Density-matrix bounds for SiS₂⁺ as the Si–S1 bond stretches, (9e, 8o)

The model geometry is linear, with these bond lengths in Å: each Si–S 1.96. From there Si–S1 is set to r = 1.7, 1.96, 2.4, 2.8 and 3.3 Å, the pieces moving rigidly. At each point H is the Coulomb Hamiltonian of 9 electrons in the 8 natural orbitals of a ²B₁ CASSCF/cc-pVDZ solution, with 18 inner orbitals (12 a₁, 3 b₁, 3 b₂) kept full. This finite model is defined by its integrals in double precision, and its lower bounds say nothing about the continuum.

Orbitals at 1.96 Å (C2v labels; main atomic weights):
1 (b₂): π(Si–S2); S2 3p 86%, Si 3p 12%
2 (a₁): σ(Si–S1); S1 3p 58%, Si 3s 22%
3 (b₂): π(Si–S1); S1 3p 79%, Si 3p 18%
4 (b₁): π(Si–S1); S1 3p 62%, Si 3p 32%
5 (b₁): π on S2; S2 3p 84%, S1 3p 13%
6 (b₁): π*(Si–S); Si 3p 60%, S1 3p 24%
7 (b₂): π*(Si–S); Si 3p 60%, S1 3p 20%, non-valence 12%
8 (a₁): σ*(Si–S1); Si 3s 38%, S1 3p 36%

E(r) is H's lowest doublet eigenvalue, in millihartree (mEh) from −1083.681 hartree. The correlation energy will mean its depth below Φ, the high-spin determinant of these orbitals with most weight in that state. How do the lower bounds hold up along this path, and what do they prove about its shape?

Energy bounds are rounded outwards (lower ones down, upper ones up). The gaps and percentages that follow come from the printed numbers.

⟨H⟩ is linear in the one- and two-electron density matrices (the moments), so its minimum under conditions that every state obeys is a lower bound, here certified in interval arithmetic. The minimizing moments are called the optimum. With annihilators a, occupations n = a†a and their total N, ⟨B†B⟩ ≥ 0 for any linear combination B of monomials aa (D), a†a† (Q) or a†a (G). For aaa (T1) or a†aa (T2), the three-electron terms cancel in ⟨B†B + BB†⟩ ≥ 0. With S_z = S = 1/2, the sum rules are ⟨X(N↑ − 5)⟩ = ⟨X(N↓ − 4)⟩ = ⟨XS₊⟩ = 0 for X = 1 or a†a.

Full CI gives the trial state Ψ (²B₁), which is numerically exact, so the gaps below are the lower bounds' own slack.
r | natural occupations | weight of Φ | correlation energy | E ≤
1.7 Å | 2.00 1.97 1.97 1.96 1.00 0.04 0.04 0.02 | 0.95 | 65.0 | −39.761
1.96 Å | 1.99 1.95 1.95 1.92 1.01 0.07 0.06 0.04 | 0.91 | 85.0 | −84.607
2.4 Å | 1.99 1.94 1.93 1.92 1.00 0.07 0.07 0.07 | 0.89 | 75.8 | −52.375
2.8 Å | 1.99 1.93 1.93 1.85 1.00 0.16 0.07 0.07 | 0.85 | 85.5 | −16.445
3.3 Å | 1.99 1.93 1.93 1.63 1.00 0.37 0.07 0.07 | 0.72 | 109 | 13.390

Lower bounds, with each gap as a share of the correlation energy:
r | DQ | DQG | DQG+T1 | DQG+T1+T2
1.7 Å | −365 (500%) | −47.30 (12%) | −42.39 (4.0%) | −40.048 (0.44%)
1.96 Å | −554 (552%) | −97.76 (15%) | −90.70 (7.2%) | −85.413 (0.95%)
2.4 Å | −880 (1092%) | −67.69 (20%) | −60.63 (11%) | −53.573 (1.6%)
2.8 Å | −1012 (1164%) | −30.96 (17%) | −23.27 (8.0%) | −17.609 (1.4%)
3.3 Å | −1088 (1010%) | −5.72 (18%) | 6.68 (6.2%) | 11.731 (1.5%)
mean seconds | 0.3 | 0.5 | 1.0 | 7.9

Next is the DQG optimum, uncertified. An eigenvalue is the least value of a condition's mean square over B with coefficients of norm 1 (– if above −10⁻⁵). At every point another doublet is so close that the optimum may resemble a mixture of states.
r | DQG gap | largest difference from Ψ's occupations | T1 eigenvalue | T2 eigenvalue | gap closed by T1
1.7 Å | 7.539 | 0.095 | −0.0094 | −0.013 | 65%
1.96 Å | 13.153 | 0.31 | −0.020 | −0.024 | 54%
2.4 Å | 15.315 | 0.23 | −0.019 | −0.027 | 46%
2.8 Å | 14.515 | 0.22 | −0.026 | −0.041 | 53%
3.3 Å | 19.11 | 0.40 | −0.051 | −0.071 | 65%

At 1.96 Å, Ψ has the leading weights |22221000⟩ 0.909, |22201200⟩ 0.012, |22111110⟩ 0.011 (digits are occupations of that point's natural orbitals, in order). The DQG optimum violates T1, for example on orbitals 1 [π(Si–S2)], 3 [π(Si–S1)] and 7 [π*(Si–S)]. For B = a₇↓a₃↓a₁↓ (braces are anticommutators), {B†, B} = n₁↓n₃↓n₇↓ + (1−n₁↓)(1−n₃↓)(1−n₇↓) = 1 − n₁↓ − n₃↓ − n₇↓ + n₁↓n₃↓ + n₁↓n₇↓ + n₃↓n₇↓ has the mean 0.003 in Ψ, but −0.019 in that optimum. Alone, this inequality gives E ≥ −97.54, closing 1.7% of the gap.

That optimum also violates T2, for example on orbitals 1 [π(Si–S2)], 3, 4 [π(Si–S1)] and 6, 7 [π*(Si–S)]. Take B₁ = a†₄↓a₃↓a₁↓ and B₂ = a†₆↓a₇↓a₁↓.
rounded mean of | Ψ | DQG
{B₁†, B₁} = n₁↓n₃↓(1−n₄↓) + (1−n₁↓)(1−n₃↓)n₄↓ = n₄↓ + n₁↓n₃↓ − n₁↓n₄↓ − n₃↓n₄↓ | 0.041 | 0.030
{B₂†, B₂} = n₁↓(1−n₆↓)n₇↓ + (1−n₁↓)n₆↓(1−n₇↓) | 0.023 | −0.004
{B₁†, B₂} = [n₁↓ + (1−n₁↓)]a†₃↓a†₆↓a₇↓a₄↓ = a†₃↓a†₆↓a₇↓a₄↓ | 0.018 | 0.020
The last column's −0.004 for B₂ is already impossible, and the cross term makes it worse. For B = B₁ − 2B₂, ⟨B†B + BB†⟩ = 0.030 − 4×0.004 − 4×0.020 = −0.066, against 0.061 in Ψ. Alone, this 2×2 block gives E ≥ −97.63, closing 1.0% of the gap.

At 3.3 Å, where the DQG gap is largest in mEh, Ψ has the leading weights |22221000⟩ 0.721, |22201200⟩ 0.132, |22211100⟩ 0.072. The DQG optimum violates T2, for example on orbitals 4 [σ(Si–S1)], 5 [S1 3pπ] and 6 [σ*(Si–S1)]. For B = a†₅↑a₆↓a₄↓, {B†, B} = n₄↓(1−n₅↑)n₆↓ + (1−n₄↓)n₅↑(1−n₆↓) = n₅↑ − n₄↓n₅↑ + n₄↓n₆↓ − n₅↑n₆↓ has the mean 0.003 in Ψ, but −0.020 in that optimum. Alone, this inequality gives E ≥ −5.56, closing 0.8% of the gap.

That optimum also violates T1, for example on orbitals 1, 5 [S1 3pπ]. For B = a₅↓a₅↑a₁↓, {B†, B} = n₁↓n₅↑n₅↓ + (1−n₁↓)(1−n₅↑)(1−n₅↓) = 1 − n₁↓ − n₅↑ − n₅↓ + n₁↓n₅↑ + n₁↓n₅↓ + n₅↑n₅↓ has the rounded mean 0.000 in Ψ, but −0.025 in that optimum. Alone, this inequality gives E ≥ −5.57, closing 0.8% of the gap.

One point's lower bound and another's upper bound enclose E(3.3 Å) − E(1.96 Å), which the trial energies put at 97.997.
conditions | at least | at most | width over that
DQG | −5.72 − (−84.607) = 78.887 | 13.390 − (−97.76) = 111.15 | 33%
DQG+T1 | 6.68 − (−84.607) = 91.287 | 13.390 − (−90.70) = 104.09 | 13%
DQG+T1+T2 | 11.731 − (−84.607) = 96.338 | 13.390 − (−85.413) = 98.803 | 2.5%
DQG proves that 1.96 Å is the lowest of these points in this orbital space, whereas DQ cannot rule out 1.7 Å, 2.4 Å, 2.8 Å or 3.3 Å.